Stability against breakup of charges (−3, +4, +3, −3) of masses (5, 1, 1, 1) in a plane

Four point charges move in a continuous plane, with H = Σ pᵢ²/2mᵢ + Σᵢ<ⱼ qᵢqⱼ/rᵢⱼ and ħ = 1. Particles 1 to 4 have charges −3, +4, +3, −3 and masses 5, 1, 1, 1. E is the bottom of the spectrum, at zero total momentum. Labels such as 12 name groups of particles. Is there a bound state, and by how much?

All bounds are rounded outwards (lower ones down, upper ones up), with T and the required −V rounded up. Percentages come from the printed numbers and, except the first trial function's, are rounded down.

By the HVZ theorem the continuum starts at the lowest breakup into two fragments. A trial energy proves binding only against lower bounds on those. A fragment with no attraction counts as 0, and a pair with attraction −g/r and ν = 1/mᵢ + 1/mⱼ has −2g²/ν. Triples are bounded below by a verified local energy (Barta) or by their pairs. Upper bounds come from Gaussians or from their own breakups. Rounded outwards:
12: g = 12, ν = 1.2, energy −240
13: g = 9, ν = 1.2, energy −135
24: g = 12, ν = 2, energy −144
34: g = 9, ν = 2, energy −81
123: [−240.40, −240.00], not shown to be below its pair 12
124: [−267.34, −266.16], at least 10% below its pair 12
134: [−136.61, −135.93], at least 0.68% below its pair 13
234: [−144.40, −144.00], not shown to be below its pair 24

The breakups are:
fragments | their charges | energy
12 + 34 | +1, 0 | −321
13 + 24 | 0, +1 | −279
124 + 3 | −2, +3 | [−267.34, −266.16]
123 + 4 | +4, −3 | [−240.40, −240.00]
234 + 1 | +4, −3 | [−144.40, −144.00]
134 + 2 | −3, +4 | [−136.61, −135.93]
14 + 23 | −6, +7 | 0
The lowest is 12 + 34.

A first trial function is exp(−Σ aᵢⱼrᵢⱼ²), with a₁₂ = 160, a₁₃ = 0.60, a₂₄ = 0.38, a₃₄ = 32 and the rest zero. Its kinetic energy is Σaν ≈ (160 × 1.2 + 0.60 × 1.2 + 0.38 × 2 + 32 × 2) ≈ 257. Each ⟨1/r⟩ is √(2π/Ω), where Ω is the pair's resistance in a network of conductances aᵢⱼ: Ω₁₂ = 0.006241, Ω₁₃ = 1.026, Ω₁₄ = 1.033, Ω₂₃ = 1.027, Ω₂₄ = 1.034, Ω₃₄ = 0.03102. The potential energy is −12 × 31.73 − 9 × 2.475 + 9 × 2.466 + 12 × 2.473 − 12 × 2.465 − 9 × 14.23 ≈ −509. The total, about −252, is 21% short of −321.00.

Sums of such Gaussians, with every aᵢⱼ locally optimized as a random search adds terms, under a growing cap on their widths, give in ball arithmetic the upper bounds U. Margins are relative, and rounded down.
Gaussians | U | margin below −321.00 | seconds
1 | −252 | −21.5% | 0.04
3 | −304 | −5.30% | 0.1
8 | −319 | −0.624% | 0.4
20 | −333.83 | 3.99% | 1.2
60 | −337.98 | 5.28% | 2.6
200 | −338.45 | 5.43% | 9.9

U first passes −321.00 with 20 Gaussians. The system is bound, by at least 17.4. A separate splitting of H into triples gives E ≥ −401.5, so the binding energy is at most 80.5.

In the last trial state (⟨1/r⟩ is rounded so as to raise the energy, and ⟨r⟩ is uncertified):
pairs | qᵢqⱼ | ⟨1/r⟩ | ⟨r⟩ | ⟨r⟩ of the pair alone
12 | −12 | 34.779 | 0.0614 | 0.0500
13 | −9 | 16.871 | 0.127 | 0.0667
14 | +9 | 12.397 | 0.129 | –
23 | +12 | 10.892 | 0.146 | –
24 | −12 | 16.732 | 0.123 | 0.0833
34 | −9 | 16.576 | 0.116 | 0.111
Its potential energy is thus V ≤ −676.87, and its kinetic energy is found to be T ≤ 195.59/m₁ + 177.74/m₂ + 60.162/m₃ + 61.435/m₄. For other masses the same state, best dilated, gives E ≤ −V²/(4T). That proves binding if it's below each breakup whose fragments don't have opposite charges, since a 1/r tail binds any that do. For example:
change | T | E ≤ | those breakups ≥ | verdict
m₁ × 0.8 | 348.24 | −328.9 | −311.4 (12 + 34) | bound
m₁ × 1.25 | 330.64 | −346.4 | −329.3 (12 + 34) | bound
m₂ × 0.8 | 382.89 | −299.1 | −279.7 (12 + 34) | bound
m₂ × 1.25 | 302.91 | −378.1 | −369.0 (12 + 34) | bound
m₃ × 0.8 | 353.50 | −324.0 | −312.0 (12 + 34) | bound
m₃ × 1.25 | 326.43 | −350.8 | −330.0 (12 + 34) | bound
m₄ × 0.8 | 353.82 | −323.7 | −312.0 (12 + 34) | bound
m₄ × 1.25 | 326.17 | −351.1 | −330.0 (12 + 34) | bound
At the original masses it's enough that −V ≥ 659.23 > √(4 × 338.46 × 321.00). The repulsions add up to at most 242.3 and can only raise thresholds, so they could all be 7.2% stronger.